Bound states of a waveguide link with two leads

· · · · · · · ↑
· · ← A · B C D
· · · E · F · ·
· · · G · H I ·
· · J K L M · ·
N O P · Q · · ·
R · · · · · · ·

A to R are unit squares. Each arrow continues its row or column to infinity. With hard walls, bound the eigenvalues λₙ of −∇² below the continuum.

Bounds are rounded outwards (lower ones down, upper ones up). Gaps and binding energies come from the printed numbers.

The leads are 1 wide, so the continuum's edge is π² = 9.869604. Cutting off the leads and separating these pieces, with Neumann conditions on all sides that aren't entirely wall, can only lower any level that lies below the edge:

piece | size | hard on | levels/π²
A | 1×1 | right, top | (1/2)² + (1/2)² = 1/2; too high: (1/2)² + (3/2)² = 5/2
B | 1×1 | left, top | (1/2)² + (1/2)² = 1/2; too high: (1/2)² + (3/2)² = 5/2
C, O | 1×1 | bottom, top | too high: 0 + 1 = 1
D, P | 1×1 | right, bottom | (1/2)² + (1/2)² = 1/2; too high: (1/2)² + (3/2)² = 5/2
EG | 1×2 | left, right | too high: 1 + 0 = 1
F | 1×1 | left, right | too high: 1 + 0 = 1
HI | 2×1 | left, right | (1/2)² + 0 = 1/4; too high: 1 + 0 = 1
JKLM | 4×1 | left, right | (1/4)² + 0 = 1/16; (1/2)² + 0 = 1/4; (3/4)² + 0 = 9/16; too high: 1 + 0 = 1
NR | 1×2 | left, bottom, top | (1/2)² + (1/2)² = 1/2; too high: (1/2)² + 1 = 5/4
Q | 1×1 | left, right, bottom | too high: 1 + (1/2)² = 5/4

With nine values below 1, at most nine levels lie there. Hard walls around AEGK give 17/16, too high to show binding.

Cut each lead off. A hard wall at the cut raises the levels. A Robin wall with the coefficient κ = √(t − ε), where t is that lead's threshold, can only lower any level that lies below the energy ε. With ε at the edge, finite elements (Lehmann–Goerisch from below, Ritz from above) bracket the count:

lead kept, in widths | Robin levels ≥ | hard levels ≤ | count | time
0 | 6.948, 7.716, 8.159, 8.240, 8.614, 9.328, 9.760, 10.16 | 6.951, 7.723, 8.600, 9.252, 9.495, 10.09 | 5 to 7 | 0.8 s
1/2 | 6.949, 7.720, 8.578, 8.782, 8.896, 9.345, 9.790, 10.16 | 6.951, 7.723, 8.596, 9.140, 9.385, 9.750, 10.21 | 6 to 7 | 0.7 s
3/2 | 6.949, 7.720, 8.589, 8.934, 9.113, 9.364, 9.802, 10.14 | 6.951, 7.722, 8.593, 8.992, 9.229, 9.405, 9.954 | 6 to 7 | 0.9 s

Putting ε at each level gives the lower bounds below, and trial tails that decay at the rate κ give the upper ones. Binding is the edge minus the upper bound.

n | κ | lower | upper | binding/edge | gap/binding
1 | 1.708 | 6.94952 | 6.95009 | 29.6% | 0.020%
2 | 1.465 | 7.72117 | 7.72167 | 21.8% | 0.023%
3 | 1.13 | 8.59129 | 8.59143 | 13.0% | 0.011%
4 | 0.9521 | 8.96266 | 8.96279 | 9.19% | 0.014%
5 | 0.8378 | 9.16735 | 9.16747 | 7.11% | 0.017%
6 | 0.6997 | 9.37957 | 9.37974 | 4.96% | 0.035%
7 | 0.1962 | 9.83079 | 9.83105 | 0.39% | 0.67%

So exactly seven levels lie below the edge, and the hard walls miss one. The maps give the trial probabilities in percent (uncertified), with the sign of ψ, or ± where both signs matter.

n = 1, with under 1% in the leads:
 ·  ·  · <1  · <1 <1 <1
 ·  ·  · <1  ·  1  ·  ·
 ·  ·  ·  5  ·  7  1  ·
 ·  ·  7 29 32 11  ·  ·
<1 <1  2  ·  5  ·  ·  ·
<1  ·  ·  ·  ·  ·  ·  ·

n = 2, with under 1% in the leads:
  ·   ·   ·  <1   ·  +1  <1  <1
  ·   ·   ·  <1   ·  +7   ·   ·
  ·   ·   ·  −4   · +38  +7   ·
  ·   ·  −9 −14  ±2 +13   ·   ·
 <1  −1  −4   ·  <1   ·   ·   ·
 <1   ·   ·   ·   ·   ·   ·   ·

n = 3, with under 1% in the leads:
  ·   ·   ·  <1   ·  +4  +2  +1
  ·   ·   ·  <1   ·  +6   ·   ·
  ·   ·   ·  <1   · +10  +2   ·
  ·   · +15  ±3 −18  ±2   ·   ·
 +4  +9 +19   ·  −4   ·   ·   ·
 +1   ·   ·   ·   ·   ·   ·   ·

n = 4, with 14% in the leads:
  ·   ·   ·  <1   · +17 +24 +27
  ·   ·   ·  <1   ·  +4   ·   ·
  ·   ·   ·  <1   ·  −2  −1   ·
  ·   ·  −1  +1  <1  −1   ·   ·
 −2  −3  −3   ·  <1   ·   ·   ·
 <1   ·   ·   ·   ·   ·   ·   ·

n = 5, with 25% in the leads (rounding makes the sum 101%):
  ·   ·   · +40   ·  <1  −1  −1
  ·   ·   · +20   ·  <1   ·   ·
  ·   ·   ·  +4   ·  +1  <1   ·
  ·   ·  <1  +1  −2  <1   ·   ·
 −2  −2  −1   ·  −1   ·   ·   ·
 <1   ·   ·   ·   ·   ·   ·   ·

n = 6, with 7% in the leads:
  ·   ·   ·  +6   ·  <1  +1  +3
  ·   ·   ·  +1   ·  −2   ·   ·
  ·   ·   ·  −2   ·  −3  −1   ·
  ·   ·  −2  −7  +7  +2   ·   ·
+28 +16  +2   ·  +2   ·   ·   ·
 +8   ·   ·   ·   ·   ·   ·   ·

n = 7, with 40% in the leads:
  ·   ·   ·  <1   · +23  ±5 −10
  ·   ·   ·  <1   ·  +9   ·   ·
  ·   ·   ·  <1   ·  −2  −1   ·
  ·   ·  −1  <1  +1  −1   ·   ·
 +4  +1  −1   ·  <1   ·   ·   ·
 +1   ·   ·   ·   ·   ·   ·   ·